Entropy of a five-state model with exclusions on the square lattice

Each site of the infinite square lattice is in one of the states a, b, c, d, e. Nearest neighbours may not form the pairs be, cc, dd or de, in either order. All allowed configurations have weight 1. Bound κ = lim Z^(1/N), where Z sums these weights on a rectangle of N sites with free boundaries. The entropy per site is ln κ.

Bounds are rounded outwards (lower ones down, upper ones up). Gaps and percentages come from the printed numbers.

Let λₙ and μₙ be the growth factors of Z per row on an open strip and on a cylinder, with rows of n sites. Building Z column by column instead uses a matrix S that is symmetric, because the weights are mirror symmetric. Rayleigh's principle for S, with half of a strip as trial vector, gives κ^(n−m) ≥ λₙ/λₘ for odd m < n, and tr Sⁿ gives κⁿ ≤ μₙ for even n (Calkin–Wilf).

Each growth factor is the top eigenvalue of a transfer matrix T. Rows equivalent under spatial symmetry form one class. Entry (i, j) sums the weights of all rows of class j that can follow one of class i. Rows that are forbidden, or that nothing can follow, are left out.

Strip of 1, on a, b, c, d, e: T = [1 1 1 1 1; 1 1 1 1 0; 1 1 0 1 1; 1 1 1 0 0; 1 0 1 0 1] maps (49, 41, 39, 33, 30) to (192, 162, 153, 129, 118), so 129/33 ≤ λ₁ ≤ 162/41. Numerically, λ₁ ≈ 3.9271.
Strip of 2, on aa, ab, ac, ad, ae, bb, bc, bd, cd, ce, ee: T = [1 2 2 2 2 1 2 2 2 2 1; 1 2 2 2 1 1 2 2 2 1 0; 1 2 1 2 2 1 1 2 1 1 1; 1 2 2 1 1 1 2 1 1 1 0; 1 1 2 1 2 0 1 0 1 2 1; 1 2 2 2 0 1 2 2 2 0 0; 1 2 1 2 1 1 1 2 1 1 0; 1 2 2 1 0 1 2 1 1 0 0; 1 2 1 1 1 1 1 1 1 1 0; 1 1 1 1 2 0 1 0 1 1 1; 1 0 2 0 2 0 0 0 0 2 1] maps (40, 35, 32, 29, 25, 32, 29, 26, 25, 21, 16) to (532, 470, 425, 390, 330, 424, 384, 344, 329, 277, 212), so 329/25 ≤ λ₂ ≤ 390/29. Numerically, λ₂ ≈ 13.292. Closing it changes nothing, so μ₂ = λ₂.
Cylinder of 3, on aaa, aab, aac, aad, aae, abb, abc, abd, acd, ace, aee, bbb, bbc, bbd, bcd, cee, eee: T = [1 3 3 3 3 3 6 6 6 6 3 1 3 3 6 3 1; 1 3 3 3 2 3 6 6 6 4 1 1 3 3 6 1 0; 1 3 2 3 3 3 4 6 4 4 3 1 2 3 4 2 1; 1 3 3 2 2 3 6 4 4 4 1 1 3 2 4 1 0; 1 2 3 2 3 1 4 2 4 6 3 0 1 0 2 3 1; 1 3 3 3 1 3 6 6 6 2 0 1 3 3 6 0 0; 1 3 2 3 2 3 4 6 4 3 1 1 2 3 4 1 0; 1 3 3 2 1 3 6 4 4 2 0 1 3 2 4 0 0; 1 3 2 2 2 3 4 4 3 3 1 1 2 2 3 1 0; 1 2 2 2 3 1 3 2 3 4 3 0 1 0 2 2 1; 1 1 3 1 3 0 2 0 2 6 3 0 0 0 0 3 1; 1 3 3 3 0 3 6 6 6 0 0 1 3 3 6 0 0; 1 3 2 3 1 3 4 6 4 2 0 1 2 3 4 0 0; 1 3 3 2 0 3 6 4 4 0 0 1 3 2 4 0 0; 1 3 2 2 1 3 4 4 3 2 0 1 2 2 3 0 0; 1 1 2 1 3 0 2 0 2 4 3 0 0 0 0 2 1; 1 0 3 0 3 0 0 0 0 6 3 0 0 0 0 3 1] maps (37, 34, 31, 29, 22, 32, 28, 27, 24, 19, 14, 30, 27, 25, 23, 12, 10) to (1481, 1359, 1223, 1157, 891, 1273, 1132, 1071, 977, 758, 565, 1213, 1065, 1011, 910, 484, 398), so 1065/27 ≤ μ₃ ≤ 977/24. Numerically, μ₃ ≈ 40.001.

Each eigenvalue lies between a Rayleigh quotient and the largest ratio (Tv)ᵢ/vᵢ of a positive vector (Collatz–Wielandt), and what follows uses those enclosures unrounded, or the exact values. The table takes the best m, and gives the least gap so far in ln κ over the entropy, Δ ≈ 1.23 per site. The time at n = 5 includes finding μ₅.
n | m | κ ≥ | κ ≤ | gap/Δ | time
2 | 1 | 3.3848 | 3.6459 | 6.0% | <0.01 s
3 | 1 | 3.4091 | – | 5.5% | <0.01 s
4 | 3 | 3.4358 | 3.4471 | 0.27% | 0.02 s
5 | 3 | 3.4367 | – | 0.25% | 0.08 s
6 | 5 | 3.43793 | 3.43888 | 0.022% | 0.6 s
7 | 5 | 3.43800 | – | 0.021% | 0.5 s
8 | 7 | 3.43811 | 3.43822 | 0.0026% | 14 s

Parity matters here: μ₃^(1/3) = 3.420 is below κ.

Altogether 1.234921 ≤ ln κ ≤ 1.234954. Averaging each interaction independently, like Pauling, gives κ ≈ 5 × (19/25)² = 2.8880, whose logarithm lies 14% of Δ below the lower bound.